Mean inverse distances in the exact ground state of masses 4/3, 1 and ∞ and charges −3/2, −1 and 20

In the 3D continuum (ħ = 1), three particles with masses 4/3, 1 and ∞ and charges −3/2, −1 and 20 have
H = 3p₁²/8 + p₂²/2 + 3/(2r₁₂) − 30/r₁₃ − 20/r₂₃.
E is the bottom of the spectrum, with particle 3 fixed. Bound ⟨1/r₁₂⟩ and ⟨1/r₂₃⟩ in the ground state.

Final and intermediate bounds are rounded outwards (lower ones down, upper ones up), with their coefficients rounded in the safe direction and ⟨r₁₂⟩ up. Percentages come from the printed numbers.

1. A trial state. Any state's mean energy bounds E from above. Put r₁₂ = x + y, r₁₃ = x + z, r₂₃ = y + z, with volume r₁₂r₁₃r₂₃ dx dy dz. For the weight exp(−αx − βy − γz), let Π = αβγ. In units of 1/Π³, the overlap (the integral of 1) is 2(α + β + γ)(αβ + αγ + βγ) − 4Π, and the integral of 1/r₁₂ is 2α²β² + (α + β + γ)Π. By parts, ψ = e^(−F) has ⟨p²⟩ = ⟨∇²F⟩/2. Take ψ = exp(−15r₁₃/2 − 7r₂₃/2).
ψ² has (α, β, γ) = (15, 7, 22), Π = 2310 and overlap 2·44·589 − 4·2310 = 42592. 1/r₁₂ gives 2·105² + 101640 = 123690, 1/r₁₃ gives 2·330² + 101640 = 319440 and 1/r₂₃ gives 2·154² + 101640 = 149072.
Then p₁² gives (15/2)·319440 = 2395800 and p₂² gives (7/2)·149072 = 521752. The kinetic energy is (3/8)·2395800 + (1/2)·521752 = 1159301 and the net attraction is −(3/2)·123690 + 30·319440 + 20·149072 = 12379105.
Multiplying the exponents by λ gives ⟨H⟩ ≤ 27.2188λ² − 290.643λ. At λ ≈ 5.339, E ≤ −290.643²/(4·27.2188) ≤ −775.87. That's below the threshold −600, so a ground state exists.

2. Bazley's bound. Without 3/(2r₁₂) the ground state is exp(−40r₁₃ − 20r₂₃), at −600 − 200 = −800, and the next level is 150 higher. The bare ground state has ⟨r₁₂⟩ = 3/80 + 3/40 − (3·40² + 7·40·20 + 3·20²)/(2·60³) = 37/432, so by Cauchy–Schwarz 3/(2r₁₂) is at least (3/2)/(37/432) times its projector. That lifts this one state and leaves the next level where it is.
E ≥ −800 + min((3/2)/(37/432), 150) = −28952/37 ≥ −782.49.

3. Varying the repulsion. The ground state is a trial state for H + s/r₁₂, so a lower bound L on that gives s⟨1/r₁₂⟩ ≥ L + 775.87.
s = −1.5: L = −800, so ⟨1/r₁₂⟩ ≤ 16.1.
s = −0.75: L = −800 + min((3/4)/0.08565, 150) ≥ −791.25, so ⟨1/r₁₂⟩ ≤ 20.6.
s = 5.3: L = −800 + min(6.8/0.08565, 150) ≥ −720.61, so ⟨1/r₁₂⟩ ≥ 10.4.
s = 10.5: L = −800 + min(12/0.08565, 150) ≥ −659.90, so ⟨1/r₁₂⟩ ≥ 11.0.
s = 16.5: L = −800 + min(18/0.08565, 150) = −650, so ⟨1/r₁₂⟩ ≥ 7.62.

4. Varying particle 2's attraction. The same works for H + s/r₂₃. For 1s exponents a and b, ⟨r₁₂⟩ = 3/(2a) + 3/(2b) − (3a² + 7ab + 3b²)/(2(a + b)³).
s = −7: the exponent becomes 27 and ⟨r₁₂⟩ ≤ 0.06888; L = −600 − 27²/2 + min((3/2)/0.06888, 273.375) ≥ −942.73, so ⟨1/r₂₃⟩ ≤ 23.9.
s = −4: the exponent becomes 24 and ⟨r₁₂⟩ ≤ 0.07474; L = −600 − 24²/2 + min((3/2)/0.07474, 216) ≥ −867.94, so ⟨1/r₂₃⟩ ≤ 23.1.
s = 4: the exponent becomes 16 and ⟨r₁₂⟩ ≤ 0.1027; L = −600 − 16²/2 + min((3/2)/0.1027, 96) ≥ −713.40, so ⟨1/r₂₃⟩ ≥ 15.6.
s = 7: the exponent becomes 13 and ⟨r₁₂⟩ ≤ 0.1229; L = −600 − 13²/2 + min((3/2)/0.1229, 63.375) ≥ −672.30, so ⟨1/r₂₃⟩ ≥ 14.7.

5. The virial theorem. The kinetic energy is T = −E ≥ 775.87, and dilating the bare bound −800 limits the attraction to 2√(800T). The repulsion is the attraction less 2T, and that limit falls for T > 200, so ⟨1/r₁₂⟩ ≤ 2(√(800·775.87) − 775.87)/(3/2) ≤ 16.0.

Result: 11.0 ≤ ⟨1/r₁₂⟩ ≤ 16.0 and 15.6 ≤ ⟨1/r₂₃⟩ ≤ 23.1. The trial state has 15.5 and 18.7, and the widths are 32.3% and 40.1% of those, against 0.85% for the energy. A large basis gives 15.6 and 19.1 (uncertified).

Second case. Three particles with masses 4/3, 1 and ∞ and charges −2, −1 and 20 have
H = 3p₁²/8 + p₂²/2 + 2/r₁₂ − 40/r₁₃ − 20/r₂₃.

1. A trial state. Take ψ = exp(−11r₁₃/2 − 2r₂₃).
ψ² has (α, β, γ) = (11, 4, 15), Π = 660 and overlap 2·30·269 − 4·660 = 13500. 1/r₁₂ gives 2·44² + 19800 = 23672, 1/r₁₃ gives 2·165² + 19800 = 74250 and 1/r₂₃ gives 2·60² + 19800 = 27000.
Then p₁² gives (11/2)·74250 = 408375 and p₂² gives 2·27000 = 54000. The kinetic energy is (3/8)·408375 + (1/2)·54000 = 1441125/8 and the net attraction is −2·23672 + 40·74250 + 20·27000 = 3462656.
Multiplying the exponents by λ gives ⟨H⟩ ≤ 13.34375λ² − 256.4930λ. At λ ≈ 9.611, E ≤ −256.4930²/(4·13.34375) ≤ −1232.57. That's below the threshold −3200/3, so a ground state exists.

2. Bazley's bound. Without 2/r₁₂ the ground state is exp(−160r₁₃/3 − 20r₂₃), at −3200/3 − 200 = −3800/3, and the next level is 150 higher. The bare ground state has ⟨r₁₂⟩ = 3/(320/3) + 3/40 − (3·(160/3)² + 7·(160/3)·20 + 3·20²)/(2·(220/3)³) ≤ 0.08132, so by Cauchy–Schwarz 2/r₁₂ is at least 2/0.08132 times its projector.
E ≥ −3800/3 + min(2/0.08132, 150) ≥ −1242.08.

3. Varying the repulsion. The ground state is a trial state for H + s/r₁₂, so a lower bound L on that gives s⟨1/r₁₂⟩ ≥ L + 1232.57.
s = −2: L = −3800/3 ≥ −1266.67, so ⟨1/r₁₂⟩ ≤ 17.1.
s = −1: L = −3800/3 + min(1/0.08132, 150) ≥ −1254.37, so ⟨1/r₁₂⟩ ≤ 21.8.
s = 5: L = −3800/3 + min(7/0.08132, 150) ≥ −1180.59, so ⟨1/r₁₂⟩ ≥ 10.3.
s = 10: L = −3800/3 + min(12/0.08132, 150) ≥ −1119.11, so ⟨1/r₁₂⟩ ≥ 11.3.
s = 16: L = −3800/3 + min(18/0.08132, 150) ≥ −1116.67, so ⟨1/r₁₂⟩ ≥ 7.24.

4. Varying particle 2's attraction. The same works for H + s/r₂₃.
s = −9: the exponent becomes 29 and ⟨r₁₂⟩ ≤ 0.06025; L = −3200/3 − 29²/2 + min(2/0.06025, 315.375) ≥ −1453.98, so ⟨1/r₂₃⟩ ≤ 24.7.
s = −4: the exponent becomes 24 and ⟨r₁₂⟩ ≤ 0.06985; L = −3200/3 − 24²/2 + min(2/0.06985, 216) ≥ −1326.04, so ⟨1/r₂₃⟩ ≤ 23.4.
s = 4: the exponent becomes 16 and ⟨r₁₂⟩ ≤ 0.09897; L = −3200/3 − 16²/2 + min(2/0.09897, 96) ≥ −1174.46, so ⟨1/r₂₃⟩ ≥ 14.5.
s = 9: the exponent becomes 11 and ⟨r₁₂⟩ ≤ 0.1401; L = −3200/3 − 11²/2 + min(2/0.1401, 45.375) ≥ −1112.90, so ⟨1/r₂₃⟩ ≥ 13.2.

5. The virial theorem. The kinetic energy is T = −E ≥ 1232.57, and dilating the bare bound −3800/3 limits the attraction to 2√((3800/3)T). The repulsion is the attraction less 2T, and that limit falls for T > 950/3, so ⟨1/r₁₂⟩ ≤ 2(√((3800/3)·1232.57) − 1232.57)/2 ≤ 17.0.

Result: 11.3 ≤ ⟨1/r₁₂⟩ ≤ 17.0 and 14.5 ≤ ⟨1/r₂₃⟩ ≤ 23.4. The trial state has 16.9 and 19.2, and the widths are 33.7% and 46.4% of those, against 0.77% for the energy. A large basis gives 16.3 and 18.6 (uncertified).